Is there a complete gap above band 2 of a rectangular lattice with plane group p2gg?

An atom in the infinite continuum has H = −∇² + V with

V = −6 cos x cos y − 4 sin 2x sin y.

The coordinates are the phases bᵢ·r of the cell's reciprocal basis, so ∇² = ∂x² + 2∂y², with energies in units of ħ²b₁²/2m. Reciprocal vectors G = (h, j) have integer entries, and |G|² = h² + 2j². Bound Δ = min E₃(k) − max E₂(k), over the whole Brillouin zone of the primitive cell.

Bounds are rounded outwards (lower ones down, upper ones up), and squared distances are rounded up. Percentages and bounds on Δ come from the printed numbers, unless marked “before rounding” or “by slope”.

Term by term V ≥ −(6×1 + 4×1) = −10, and subdividing the cell proves V ≥ v = −6.26. Treated as separate oscillators (uncertified), the wells give no gap above band 2, to the digits shown.

well at (in units of π) | per primitive cell | V | curvatures κ | quanta √(2κ) | lowest level
(0.15, 0.18) | 4 | −6.25 | 4.48, 19.5 | 2.99, 6.24 | −1.64

Symmetry and time reversal leave 1/4 of the zone, a quadrilateral with corners Γ = (0, 0), X = (1/2, 0), Y = (0, 1/2) and S = (1/2, 1/2), where |k|² ≤ 3/4. Plane waves up to a cutoff give upper bounds. On the rest H(k) ≥ d(G) = (|G| − |k|max)² − 6.26. If every d exceeds −0.6, subtracting Σ V|G⟩⟨G|V/(d + 0.6) over them (Schur) gives a lower matrix, whose levels below −0.6 are lower bounds at every k. Where a coarse search puts the edges, the two matrices give:

G² up to | waves | least d | E₂ at Γ | E₃ at Γ
4 | 11 | (√6 − 0.866)² − 6.26 ≈ −3.8 | ≤ −1.79, no lower bound | ≤ 0.19, no lower bound
11 | 27 | (√12 − 0.866)² − 6.26 ≈ 0.5 | [−3.75, −2.35] | [−2.42, −0.79]
22 | 51 | (√24 − 0.866)² − 6.26 ≈ 10.0 | [−2.493, −2.474] | [−0.864, −0.836]
44 | 101 | (√48 − 0.866)² − 6.26 ≈ 30.5 | [−2.48248, −2.48244] | [−0.84841, −0.84837]

With 101 waves, the symmetry points and corners show that Δ ≤ −0.84 + 2.49 = 1.65:

k | levels for V = 0 | lower bands, roughly | E₂ | E₃
Γ | 0, 1 (×2) | −2.6 | [−2.49, −2.48] | [−0.85, −0.84]
X | 1/4 (×2), 9/4 (×6) | −2.6 | [−2.57, −2.56] | [−0.66, −0.65]
Y | 1/2 (×2), 3/2 (×4) | −2.6 | [−2.56, −2.55] | [−0.69, −0.68]
S | 3/4 (×4) | −2.6 | [−2.56, −2.55] | [−0.70, −0.69]

In between, use that H(k) − |k|² is affine in k. Cut the domain into six cells and freeze the two lowest states of each centre. Their top Ritz value is at least E₂ and convex in k, so the corners prove E₂ ≤ −2.40:

corners | top Ritz value there
Γ, (0, 1/4), (1/4, 1/4) | −2.40, −2.47, −2.47
Γ, (1/4, 0), (1/4, 1/4) | −2.42, −2.48, −2.45
(0, 1/4), Y, (1/4, 1/4) | −2.47, −2.48, −2.46
(1/4, 0), X, (1/4, 1/4) | −2.48, −2.51, −2.44
(1/4, 1/4), Y, S | −2.45, −2.46, −2.46
(1/4, 1/4), X, S | −2.48, −2.42, −2.40

For E₃, cut the domain afresh, and in each cell add to the lower matrix a large multiple of the projector on the centre's two lowest states. That has rank two, so the least eigenvalue μ is still at most E₃. For any point c, μ − |k − c|² is concave in k, so its least value at the corners bounds the whole cell. With rounded entries this gives E₃ ≥ −0.91:

corners | μ there | c | squared distance to c | least difference
Γ, (0, 1/4), (1/4, 1/4) | −0.87, −0.82, −0.80 | (0.08, 0.08) | 0.02, 0.07, 0.09 | −0.89
Γ, (1/4, 0), (1/4, 1/4) | −0.89, −0.81, −0.79 | (0.06, 0.06) | 0.02, 0.05, 0.11 | −0.91
(0, 1/4), Y, (1/4, 1/4) | −0.82, −0.73, −0.80 | (0.09, 0.29) | 0.02, 0.10, 0.03 | −0.84
(1/4, 0), X, (1/4, 1/4) | −0.81, −0.70, −0.80 | (0.25, 0.12) | 0.03, 0.10, 0.04 | −0.84
(1/4, 1/4), Y, S | −0.79, −0.76, −0.77 | (0.26, 0.41) | 0.06, 0.09, 0.08 | −0.85
(1/4, 1/4), X, S | −0.79, −0.73, −0.78 | (0.5, 0.28) | 0.07, 0.16, 0.10 | −0.89

Conversely, E₂ ≥ −2.48248 at Γ and E₃ ≤ −0.84837 there too, so Δ ≤ 1.63411. The slack is the distance to that, as a share of its size. Now bisect the worst cell repeatedly, each half keeping its parent's bound if that is better. Here the corner values and distances aren't rounded. For comparison, the last column uses only that √(E + 6.26) has slope at most 1 in k, with at least as many cells.

cells | max E₂ ≤ | min E₃ ≥ | Δ ≥ | slack | time | Δ ≥, by slope
2 + 2 | −2.20 | −1.11 | 1.09 | 33% | 16 ms | −2.52
6 + 6 | −2.40 | −0.90 | 1.50 | 8.2% | 89 ms | −0.65
24 + 24 | −2.4758 | −0.8486 | 1.6272 | 0.42% | 0.4 s | 0.47
100 + 24 | −2.48243 | −0.84853 | 1.63390 | 0.013% | 0.7 s | 1.10

So 1.63390 ≤ Δ ≤ 1.63411, and the gap is complete. Before rounding, the cutoff's uncertainty in the two levels behind the upper bound makes up 33% of this interval. Discarding the cells whose bounds rule them out puts the maximum within 0.069 of Γ and the minimum within 0.028 of Γ, up to symmetry.

The same proof at other depths gives:

V scaled by | max E₂ | min E₃ | Δ
0.25 | [0.49, 0.51] | [0.86, 0.87] | [0.35, 0.38]
0.5 | [−0.40, −0.39] | [0.49, 0.50] | [0.88, 0.90]
0.75 | [−1.41, −1.40] | [−0.10, −0.09] | [1.30, 1.32]
1 | [−2.48248, −2.48243] | [−0.84853, −0.84837] | [1.63390, 1.63411]